The octupole polarizability of a state bound exactly at threshold, in three dimensions

One particle moves in the 3D continuum with H = −½∇² + V and V = (66r² − 18)/(1 + r²)². The positive function ψ = (1 + r²)⁻⁶ solves Hψ = Eψ with E = 0, and so is the ground state. For W = r³ P₃(cos θ), bound α = 2⟨Wψ|(H − E)⁻¹|Wψ⟩/⟨ψ|ψ⟩ from both sides, using only averages in ψ. Bounds are rounded outwards. Widths are taken from the printed bounds; other table entries, intermediate steps and diagnostics use unrounded values.

As an exception, percentages come from the printed numbers.

The density ψ² has ⟨r⁴⟩ = 15/323, ⟨r⁶⟩ = 7/323 and ⟨r⁸⟩ = 63/4199. With u = rψ′/ψ, ⟨u²r⁴⟩ = 2835/4199, ⟨u²r⁶⟩ = 2079/4199 and ⟨u²r⁸⟩ = 2079/4199, and by parts ⟨2urᵏ⟩ = −(k + 3)⟨rᵏ⟩. The angular factor Y = P₃(cos θ) has mean square 1/7, and −r²∇²Y = 12Y.

For a trial response Fψ, the energy above E is ½⟨|∇F|²⟩, so Hylleraas's principle reads α ≥ ⟨4FW − |∇F|²⟩. With F = f(r)Y this is (1/7)⟨4fr³ − f′² − 12f²/r²⟩. The best multiple of r³ gives Kirkwood's α ≥ (1/7)×(14/323)²/(315/323) = 4/14535 ≈ 0.0002751. Adding r⁵ gives the matrix [315/323, 189/323; 189/323, 2331/4199] and source v = (14/323, 126/4199), so f = 5r³/153 + r⁵/51 and α ≥ (1/7)×(1288/642447) = 184/642447 ≈ 0.00028640.

From above, take any flow J that carries the induced charge, −∇·(ψ²J) = 2ψ²W. Then ⟨4FW − |∇F|²⟩ = ⟨|J|² − |J − ∇F|²⟩, so α ≤ ⟨|J|²⟩ (Thomson's principle), with no need for a gap. For J = aY r̂ + br∇Y, any a(r) fixes 12b = 2r⁴ + ra′ + (2 + 2u)a, and α ≤ (1/7)⟨a² + 12b²⟩. A purely angular flow gives α ≤ (1/21)⟨r⁸⟩ = 3/4199 ≈ 0.0007145. For a = cr², the bound is (1/84)[252/4199 − 2×(70/323)c + Bc²], with B = 4×(2835/4199) − 28×(15/323) = 5880/4199. At c = 13/84 it is α ≤ 667/2116296 ≈ 0.0003152. Two terms have B = [5880/4199, 3402/4199; 3402/4199, 3024/4199] and the source 5v, so a = 5r²/51 + 5r⁴/51 and α ≤ 184/642447 ≈ 0.00028641.

With n terms on each side (powers 3, 5, 7, 9, … in f, and one lower in a):
n | ms | α ≥ | α ≤ | width/α
1 | 0.9 | 0.000275 | 0.000316 | 14%
2 | 1 | 184/642447 | 184/642447 | 0

The bounds meet, so J = ∇F and α is exact. Kirkwood's value, 4/14535, is 3.9% too low. The continuum starts at E itself, so no bound that divides by a gap applies.